The 5gσ level of PH¹⁵⁺ at R = 1.5 bohr

An electron in ℝ³ has H = −½Δ − 15/r_A − 1/r_B in atomic units, with A and B fixed 1.5 apart. In ξ = (r_A+r_B)/1.5 and η = (r_B−r_A)/1.5, 5gσ has axial angular momentum m = 0, no node in ξ and 4 nodes in η. We enclose the 5gσ eigenvalue E.

Bounds are rounded outwards (lower ones down, upper ones up). Gaps and percentages come from the printed numbers, unless stated otherwise.

At R = 0 the level is the 5g state of charge 16, at −128/25. 1sσ, 2pσ, 3dσ, 4fσ and 5gσ never cross, so at large R they end at −225/2 (n = 1 on A), −225/8 (n = 2 on A), −25/2 (n = 3 on A), −225/32 (n = 4 on A) and −9/2 (n = 5 on A), 5gσ with parabolic numbers n₁ = 0, n₂ = 4.

With E = −(8/9)p², 2r_Ar_B(H−E) splits into
X = −∂(ξ²−1)∂ + p²(ξ²−1) − 24ξ on ξ > 1 and Y = −∂(1−η²)∂ + p²(1−η²) − 21η on |η| < 1.
Let α be X's lowest eigenvalue, and β Y's fifth. Both grow with p, and they cancel at the p of 5gσ. So any p and λ with α ≥ λ ≥ −β prove E ≥ −(8/9)p², and the reverse inequalities prove the reverse.

For a lower bound take p = 2.48 and λ = −25.9, and put ν = 24/2p = 150/31 and x = 4.96(ξ−1). Expand in Laguerre functions, f = e^(−x/2) Σ cₖLₖ(x). X is the diagonal 9.92(k+1/2) − ν(ν−1) − 24, plus D†D with D = x d/dx + x/2 − 119/31. D†D is a sum of squares that link neighbouring k. Dropping the squares that reach k ≥ 4 can only lower X + 25.9. It leaves a diagonal tail ≥ 27.9 and this form, exact in the proof and rounded here:
−11.71c₀² − 1.794c₁² + 8.126c₂² + 18.05c₃² + (3.839c₀ + c₁)² + (2.839c₁ + 2c₂)² + (1.839c₂ + 3c₃)².
Gaussian elimination, here and below on the exact form, gives the pivots 3.02 (c₀), 2.39 (c₁), 2.00 (c₂), 11.8 (c₃). Each negative one counts an eigenvalue under λ, and with no negative pivot, α ≥ −25.9.

On series Σ (2l+1)uₗPₗ(η) of Legendre polynomials, Y − 25.9 has the form Σ [(2l+1)(l²+l−46.9)uₗ² + 21(l+1)(uₗ−uₗ₊₁)² + 6.1504(l+1)(l+2)(uₗ−uₗ₊₂)²/(2l+3)]. Dropping the squares that reach l ≥ 10 leaves a tail ≥ 63.1 and this symmetric 10×10 band matrix:
l | diagonal | to l+1 | to l+2 | pivot
0 | −21.80 | −21 | −4.100 | −21.8
1 | −64.32 | −42 | −7.380 | −44.1
2 | −84.86 | −63 | −10.54 | −51.2
3 | −76.25 | −84 | −13.67 | −12.4
4 | −25.78 | −105 | −16.77 | 397
5 | 78.64 | −126 | −19.87 | 92.0
6 | 249.0 | −147 | −22.96 | 72.8
7 | 497.4 | −168 | −26.05 | 75.4
8 | 806.7 | −189 | – | 140
9 | 1034 | – | – | 519
With 4 negative pivots, β ≥ 25.9 and E ≥ −(8/9)(2.48)² ≥ −5.468.

For an upper bound keep every square, but set the coefficients with k ≥ 4 or l ≥ 10 to zero, which can only raise α and β. At p = 2.47, λ = −25.9 and ν = 1200/247, X + 25.9 gives
−11.90c₀² − 2.025c₁² + 7.855c₂² + 17.74c₃² + (3.858c₀ + c₁)² + (2.858c₁ + 2c₂)² + (1.858c₂ + 3c₃)² + (0.8583c₃)²,
which is about −2.7 at (c₀, c₁, c₂, c₃) = (9, −7, 3, −1), so α < −25.9. Y − 25.9 gives Σ [(2l+1)(l²+l−46.9)uₗ² + 21(l+1)(uₗ−uₗ₊₁)² + 6.1009(l+1)(l+2)(uₗ−uₗ₊₂)²/(2l+3)]:
l | diagonal | to l+1 | to l+2 | pivot
0 | −21.83 | −21 | −4.067 | −21.8
1 | −64.38 | −42 | −7.321 | −44.2
2 | −84.97 | −63 | −10.46 | −51.4
3 | −76.42 | −84 | −13.56 | −12.7
4 | −26.00 | −105 | −16.64 | 391
5 | 78.37 | −126 | −19.71 | 91.0
6 | 248.7 | −147 | −22.78 | 70.2
7 | 497.0 | −168 | −25.84 | 58.8
8 | 835.4 | −189 | – | −29.7
9 | 1276 | – | – | 4049
With 5 negative pivots, β < 25.9 and E < −5.423.

Keeping N Laguerre and L Legendre terms, and tuning p, gives these bounds on E. The spreads are the distances between the two bounds on α, and on β, at the true p.
N | L | α spread | β spread | lower | upper | gap/(−E) | time
0 | 0 | – | – | −139 | none | – | 6 ms
2 | 6 | 4 | 7 | −9.52 | −4.41 | 94% | 9 ms
3 | 8 | 0.2 | 0.5 | −5.66 | −5.39 | 5.0% | 8 ms
4 | 10 | 0.002 | 0.004 | −5.4464 | −5.4442 | 0.040% | 9 ms
5 | 12 | 3×10⁻⁷ | 8×10⁻⁶ | −5.4445477 | −5.4445448 | 5.3×10⁻⁵% | 8 ms
5 | 14 | 3×10⁻⁷ | 5×10⁻⁹ | −5.44454507 | −5.44454495 | 2.2×10⁻⁶% | 8 ms
The first row, with no squares, solves 2p + 12/p − 144/p² = 25. With long cuts but one whole group of squares omitted, the bound is −25.2 without 21(1−η) (363% too low), −9.19 without D†D (69% too low) and −6.91 without p²(1−η²) (27% too low).

Uncertified, the eigenfunctions of X and Y for 5gσ have ⟨ξ⟩ = 1.708, ⟨ξ²⟩ = 3.176, ⟨η⟩ = −0.311 and ⟨η²⟩ = 0.567. So ⟨1/r_A⟩ = (4/3)(1.708 − 0.311)/(3.176 − 0.567) = 0.714, ⟨1/r_B⟩ = (4/3)(1.708 + 0.311)/(3.176 − 0.567) = 1.03. Their unrounded values give ⟨−½Δ⟩ = 6.30 and, by the virial theorem, dE/dR = −0.57.

Stretching PH¹⁵⁺ in 5gσ, cuts that reach a gap of 0.01% before rounding give:
R | p | N | L | E
0.8 | 1.3 | 5 | 9 | [−5.1846, −5.1844]
1.5 | 2.5 | 5 | 11 | [−5.4447, −5.4445]
2.5 | 4.2 | 4 | 13 | [−5.6818, −5.6816]
4 | 6.3 | 4 | 16 | [−5.0244, −5.0242]
6 | 9.2 | 3 | 19 | [−4.7509, −4.7506]
12 | 18 | 3 | 25 | [−4.6004, −4.5999]
At R = 2.5 the level is below both its limits, so neither −128/25 nor −9/2 bounds it from below.